Conditions for an energy difference from 2-RDM bounds: 5 electrons in 6 orbitals of SiN at 3.85 Å

SiN, with its nuclei 3.85 Å apart along z. We keep 5 electrons in 6 localized ROHF/cc-pVDZ orbitals of the doublet, and freeze the other 16. Filled in the mean field: 1 = s(N), 2 = πy(Si–N). Half filled: 3 = πx(Si–N). Empty: 4 = πy*(Si–N), 5 = πx*(Si–N), 6 = pz(Si).

H = Σ h_pq E_pq + ½ Σ (pq|rs)(E_pq E_rs − δ_qr E_ps), where E_pq = a_p†a_q + b_p†b_q, and a and b annihilate up and down electrons. Our bounds are for this finite model, defined by these rounded integrals, with h_pq = h_qp, (pq|rs) = (qp|rs) = (rs|pq) and all others zero. All energies are in millihartree.
h11 = −2530, h22 = −1330, h33 = −1337, h44 = −1657, h55 = −1654, h66 = −1030, h16 = 23, h24 = 485, h35 = 487
(11|11) = 689, (11|22) = 315, (11|33) = 317, (11|44) = 483, (11|55) = 481, (11|66) = 149, (22|22) = 281, (22|33) = 259, (22|44) = 309, (22|55) = 284, (22|66) = 254, (33|33) = 284, (33|44) = 287, (33|55) = 312, (33|66) = 255, (44|44) = 407, (44|55) = 370, (44|66) = 215, (55|55) = 405, (55|66) = 216, (66|66) = 374
(12|12) = 46, (13|13) = 47, (14|14) = 89, (15|15) = 88, (16|16) = 1, (23|23) = 12, (24|24) = 175, (25|25) = 12, (26|26) = 13, (34|34) = 12, (35|35) = 177, (36|36) = 13, (45|45) = 18, (46|46) = 8, (56|56) = 8
(11|16) = −13, (11|24) = −249, (11|35) = −251, (22|16) = −3, (22|24) = −24, (22|35) = −25, (33|16) = −3, (33|24) = −26, (33|35) = −26, (44|16) = −8, (44|24) = −131, (44|35) = −118, (55|16) = −8, (55|24) = −116, (55|35) = −131, (66|16) = 1, (66|24) = 85, (66|35) = 86
(12|14) = −64, (12|46) = 2, (13|15) = −64, (13|56) = 2, (14|26) = 1, (14|46) = −3, (15|36) = 1, (15|56) = −3, (16|24) = 6, (16|35) = 6, (23|45) = 13, (24|35) = 151, (25|34) = 12, (25|45) = −7, (26|46) = 10, (34|45) = −7, (36|56) = 10

Let Δ be the energy of the lowest triplet with 4 electrons less that of the lowest doublet with 5, which is an ionization energy within these orbitals. The difference of two lower bounds only estimates Δ. A rigorous window takes each lower bound against the other state's upper bound, so its width is the sum of the two gaps. Which conditions narrow it? The variational 2-RDM (two-electron reduced density matrix) lower bound, or bootstrap, is a semidefinite program. Its unknowns are the one- and two-body moments (expectation values), and it minimizes ⟨H⟩ under conditions that the true state meets. The moments that it finds, the minimizer, need not be those of any state. They can be taken real, and averaged over spin rotations and the changes of orbitals' signs that leave H unchanged. For an open shell, averaging over rotations makes the program smaller but the bound weaker. We start with the sum rules ⟨N⟩ = 5, ⟨E_pq N⟩ = 5⟨E_pq⟩ and ⟨S²⟩ = ¾ for the doublet, or ⟨N⟩ = 4, ⟨E_pq N⟩ = 4⟨E_pq⟩ and ⟨S²⟩ = 2 for the triplet, and with ⟨O†O⟩ ≥ 0 for every O that removes two electrons (the P condition), adds two (Q) or moves one (G). At each step we try further conditions, going on to larger ones, up to a limit, if none gains much. We shortlist them by their results, and from that list keep for both states the cheapest that narrows the window at least two thirds as much as the best. Where a cost differs between the states we give the larger.

For orbital 1, say, α1 = a1†a1, β1 = b1†b1, α1′ = 1 − α1, n1 = E11, m1 = 2 − n1, q1 = n1 − 1, S1 is its spin, and z1, s1 and d1 project on zero, single and double occupation. Numbers are computed in floating point unless they are called proved. Proved bounds are rounded outwards. Unproved energies and gains can be off by 1 in their last digit, as we round them so that they add up. Working uses the printed numbers, an expectation value given without working uses the unrounded moments, and a 0 may be a small number rounded.

The upper bounds come from trial states. Their main configurations are given as the number of electrons in each orbital, with their weights rounded down.
With 5 electrons, the lowest doublet eigenvector is at −6067.113, with 201101 45.4%, 210011 20.0%, 211001 18.7%, 200111 14.1%, 001121 0.57%, 011021 0.34%.
With 4 electrons, the lowest triplet eigenvector is at −5790.486, with 200101 61.8%, 210001 36.5%, 001111 0.44%, 000121 0.41%, 011011 0.26%, 010021 0.24%.
They put Δ at 276.627.

Step 1. P, Q and G leave gaps of 12.536 and 5.919. So the difference of the two lower bounds has an error of +6.617, and the window on Δ has width 18.455.

We look at the doublet. We show a few of the moments, rounded, in units of 10⁻³. We mostly pick ones that differ a lot from the trial state's, or that a test below depends on.
moment | meaning | trial state | minimizer
q3 | excess electrons in πx(Si–N) | −338 | −135
q6 | excess electrons in pz(Si) | 0 | −638
s6 | pz(Si) singly occupied | 1000 | 362
z1 | s(N) empty | 16 | 21
q3n5 | excess electrons in πx(Si–N) times electrons in πx*(Si–N) | −338 | −550
S1·S4 | spin correlation of s(N) and πy*(Si–N) | 0 | 3
E53 | an electron from πx(Si–N) to πx*(Si–N) | 380 | 119
Against the trial state, the minimizer changes the terms of H that move no electrons by +47.78. Among the others, it saves most on moving an electron from πx(Si–N) to πx*(Si–N) (−86.44), then a pair from πx(Si–N) to πx*(Si–N) (−54.12), then two electrons from πy(Si–N) and πx(Si–N) to πy*(Si–N) and πx*(Si–N) (−33.20).

To find the numbered tests, we scan thousands of simple inequalities at the minimizer, and pick a few that it breaks, favouring short ones with a large estimated gain.

(1) The spin of πy*(Si–N) can couple to s(N) only while that holds one electron, and S1·S4 is −¾ in a singlet and ¼ in a triplet. So S1·S4 ≤ ¼ s1.
⟨¼ s1 − S1·S4⟩ = ¼(0) − 3 = −3, which is impossible. The trial state gives 0.

(2) X = q3 + n5, the electrons in πx(Si–N) and πx*(Si–N) less 1, takes integer values, so X² ≥ X.
⟨X⟩ = ⟨q3 + n5⟩ = −135 + 609 = 474
⟨X²⟩ = ⟨1 + n5 − s3 + 2 d5 + 2 q3n5⟩ = 1000 + 609 − 527 + 2(143) + 2(−550) = 268
⟨½X(X − 1)⟩ = ½(268) − ½(474) = −103, which is impossible. The trial state gives 14.3.

We look at the triplet. The unit is now 10⁻⁴.
moment | meaning | trial state | minimizer
n3 | electrons in πx(Si–N) | 110 | 2081
n5 | electrons in πx*(Si–N) | 202 | 3104
z1 | s(N) empty | 156 | 261
E53 | an electron from πx(Si–N) to πx*(Si–N) | −149 | −2013
E51E13 | electrons from s(N) to πx*(Si–N) and from πx(Si–N) to s(N) | −149 | −63
Against the trial state, the minimizer changes the terms of H that move no electrons by +5.26. Among the others, it saves most on moving an electron from πx(Si–N) to πx*(Si–N) (−49.81).

Erdahl's T2 condition is ⟨O†O + OO†⟩ ≥ 0 for any sum O of products of a creator followed by two annihilators. The three-body terms cancel.
(3) This tests the amplitude for moving an electron from πx(Si–N) to πx*(Si–N) with the T2 operators u = b1†a1b3 and v = b1†a1b5, writing (u,v) for ⟨u†v + vu†⟩.
(u,u) = ⟨α1β1′β3 + α1′β1β3′⟩ = ⟨α1′ − α1′β1′ − α1′β3 + β1′β3⟩ = 263 − 261 − 101 + 82 = −17, which is already impossible
(v,v) = ⟨α1β1′β5 + α1′β1β5′⟩ = ⟨α1′ − α1′β1′ − α1′β5 + β1′β5⟩ = 263 − 261 − 153 + 120 = −31, which is already impossible
(u,v) = ⟨−b5†b3α1′ + b5†b3β1′⟩ = −(−80) + (−56) = 24
For O = u − v, (O,O) = −17 + (−31) − 2(24) = −96, which is impossible. The trial state gives 0.5.

T1 is like T2, but for products of three annihilators. T2′ extends T2 by letting each of its two squares add its own single annihilators, on any of the same orbitals, to O. Braces limit O to some orbitals. Three sets in braces give the orbitals for each of O's three factors. We can ask that a few orbitals have a positive reduced density matrix, with only the electron numbers and spins that the other orbitals can complete. Its higher moments are new unknowns, shared with any other condition on those orbitals.
A condition's cost is its number of Lagrange multipliers: one for an equation or inequality, and r(r + 1)/2 for each spin block with r rows, which makes 2034 for P, Q and G. Its gain is the rise in the bound when we add it and solve again.
To search for good orbitals for a type of condition, we estimate the gains of many choices for one state, solve with up to three of the most promising, and list the best for that state. Other candidates may just take the orbitals of a numbered test. In all we solve with 33 conditions, and list 13. From a long list like this one we also drop some at random, but never the best of all for that state.
condition | cost | doublet's gain | triplet's gain | error | width
(1) alone | 1 | 0.039 | 0.534 | +7.112 | 17.882
(2) alone | 1 | 0.020 | 0.000 | +6.597 | 18.435
(3) with any coefficients | 3 | 0.232 | 1.170 | +7.555 | 17.053
T2 on {1}†{1}{3,5} | 13 | 0.283 | 1.200 | +7.534 | 16.972
(2) for every choice of orbitals | 15 | 0.020 | 0.005 | +6.602 | 18.430
(1) for every choice of orbitals | 30 | 0.062 | 0.907 | +7.462 | 17.486
T2 on {1}†{1}{2,3,4,5} | 46 | 1.442 | 3.114 | +8.289 | 13.899
T1 on {1}{2,4}{3,5} | 46 | 0.774 | 3.824 | +9.667 | 13.857
T2 on {1}†{1}{2,3,4,5,6} | 70 | 1.443 | 3.115 | +8.289 | 13.897
T1 on {1}{2,3,4,5}{2,3,4,5} | 157 | 1.423 | 5.317 | +10.511 | 11.715
T1 on {1,3,5,6} | 220 | 0.327 | 0.231 | +6.521 | 17.897
T2′ on {1}†{1,2,4}{1,3,5,6} | 696 | 1.852 | 3.132 | +7.897 | 13.471
density matrix of {1,2,4,6} | 846 | 2.028 | 2.088 | +6.677 | 14.339
We keep T1 on {1}{2,4}{3,5}, and the gaps become 11.762 and 2.095. The window is narrower, but the two errors cancel less well than before.

Step 2. The doublet has the larger gap.
moment | meaning | trial state | minimizer
q6 | excess electrons in pz(Si) | 0 | −5883
s6 | pz(Si) singly occupied | 9999 | 4117
z1 | s(N) empty | 155 | 190
E53 | an electron from πx(Si–N) to πx*(Si–N) | 3798 | 1142
E51E13 | electrons from s(N) to πx*(Si–N) and from πx(Si–N) to s(N) | −74 | −14

The negative eigenvalues of the whole T1 matrix, over spin orbitals, add up to −1427 in those units, with most weight on products of the orbitals 156 (20%), 335 (19%), 135 (9%) and 166 (6%). Those of T2 add up to −15130, led by 4†35 (6%), 4†23 (4%), 5†35 (4%) and 1†16 (4%).

(4) This tests the amplitude for moving an electron from πx(Si–N) to πx*(Si–N) with the T2 operators u = b1†a1b5 and v = b1†a1b3.
(u,u) = ⟨α1β1′β5 + α1′β1β5′⟩ = ⟨α1′ − α1′β1′ − α1′β5 + β1′β5⟩ = 192 − 190 − 98 + 87 = −9, which is already impossible
(v,v) = ⟨α1β1′β3 + α1′β1β3′⟩ = ⟨α1′ − α1′β1′ − α1′β3 + β1′β3⟩ = 192 − 190 − 86 + 104 = 20
(u,v) = ⟨−b5†b3α1′ + b5†b3β1′⟩ = −(−68) + (−37) = 31
For O = 3u − 2v, (O,O) = 9(−9) + 4(20) − 12(31) = −373, which is impossible. The trial state gives 4.2.

Doublet or quartet limits O to that spin.
We solve with 25 conditions, and list 10.
condition | cost | doublet's gain | triplet's gain | error | width
T1 on {1,4}{2,4}{2,4} | 22 | 0.273 | 0.052 | +9.446 | 13.532
T2 on {1,4} | 39 | 0.036 | 0.201 | +9.832 | 13.620
T2 on {1}†{1}{2,3,4,5} | 46 | 1.382 | 0.529 | +8.814 | 11.946
density matrix of {1,3,5} | 104 | 1.323 | 1.152 | +9.496 | 11.382
(4) for every choice of orbitals | 120 | 1.349 | 0.523 | +8.841 | 11.985
T2′ on {1}†{1}{2,3,4,5} | 181 | 1.382 | 0.529 | +8.814 | 11.946
T1 on {1,3,5,6} | 220 | 0.386 | 0.097 | +9.378 | 13.374
density matrices of {1,2,4}, {1,3,5}, {1,4,6} and {1,5,6} | 416 | 2.655 | 1.957 | +8.969 | 9.245
quartet T2 on {1,3}†{1,3,4,5,6}{2,3,4,5,6} | 465 | 0.168 | 0.025 | +9.524 | 13.664
T1 on {1,2,3,4,5} | 875 | 0.651 | 1.517 | +10.533 | 11.689
We keep the density matrices of {1,2,4}, {1,3,5}, {1,4,6} and {1,5,6}, and the gaps become 9.107 and 0.138.

Step 3. The doublet has the larger gap.
moment | meaning | trial state | minimizer
m1 | holes in s(N) | 311 | 278
q6 | excess electrons in pz(Si) | 0 | −5346
s6 | pz(Si) singly occupied | 9999 | 4654
E53 | an electron from πx(Si–N) to πx*(Si–N) | 3798 | 1000
E31E65 | electrons from s(N) to πx(Si–N) and from πx*(Si–N) to pz(Si) | −4 | −751

(5) This tests the amplitude for moving two electrons from s(N) and πy*(Si–N) to πy(Si–N) and pz(Si) with the T2 operators u = b1†a1b6, v = b2†a1b4 and w = b3†a1b5.
(u,u) = ⟨α1β1′β6 + α1′β1β6′⟩ = ⟨α1′ − α1′β1′ − α1′β6 + β1′β6⟩ = 139 − 137 − 65 + 65 = 2
(v,v) = ⟨α1β2′β4 + α1′β2β4′⟩ = ⟨β4 + α1′β2 − α1′β4 − β2β4⟩ = 2690 + 73 − 66 − 556 = 2141
(w,w) = ⟨α1β3′β5 + α1′β3β5′⟩ = ⟨β5 + α1′β3 − α1′β5 − β3β5⟩ = 2954 + 64 − 77 − 120 = 2821
(u,v) = ⟨−b2†b6†b4b1⟩ = 203
(u,w) = ⟨−b3†b6†b5b1⟩ = 200
(v,w) = ⟨−b2†b5†b4b3⟩ = 775
For O = 19u − v − w, (O,O) = 361(2) + 2141 + 2821 − 38(203) − 38(200) + 2(775) = −8080, which is impossible. The trial state gives 4536. Mixing in 8080/12616 ≈ 64% of the trial state would repair it, so alone it can close at most that much of the gap.

We solve with 18 conditions, and list 8.
condition | cost | doublet's gain | triplet's gain | error | width
(5) alone | 1 | 0.209 | 0.000 | +8.760 | 9.036
T1 on {1,6}{2,4}{2,3,4,5} | 355 | 0.131 | 0.021 | +8.859 | 9.093
T2 on {1,2,6} | 423 | 0.018 | 0.013 | +8.964 | 9.214
T2′ on {1,2,6} | 606 | 0.018 | 0.013 | +8.964 | 9.214
T2 on {1,3,4,6}†{1}{2,3,4,5,6} | 1030 | 0.725 | 0.066 | +8.310 | 8.454
quartet T2 on {1,2,4,5}†{1,3,4,5,6}{2,3,4,5,6} | 1830 | 0.511 | 0.037 | +8.495 | 8.697
all of T1 | 2695 | 0.272 | 0.038 | +8.735 | 8.935
T2′ on {1,3,5,6} | 2928 | 0.376 | 0.075 | +8.668 | 8.794
We keep T2 on {1,3,4,6}†{1}{2,3,4,5,6}, and the gaps become 8.382 and 0.072.

In one more step we find no promising test that differs much from the earlier ones. We solve with 9 conditions, but the one that we would keep narrows the window by only 4%. We stop without it.

For comparison, P, Q and G would leave 10.897 and 0.456 with all of T1 at a cost of 2695, or 8.855 and 2.073 with all of T2′ at a cost of 30201.

For the member of the multiplet with Sz = S, which S₊ annihilates, instead of the average over rotations, P, Q and G alone would cost 5772 and leave an energy gap of 11.876 for the doublet and 0.580 for the triplet.

For the conditions that we kept, the Lagrange multipliers write H as a constant plus terms with nonnegative expectation values (a sum-of-squares certificate, too long to print). Rounding them and the trial states, checking in exact arithmetic and rounding the result outwards proves −6075.496 ≤ E(doublet) ≤ −6067.113 and −5790.559 ≤ E(triplet) ≤ −5790.486.
So 276.554 ≤ Δ ≤ 285.010.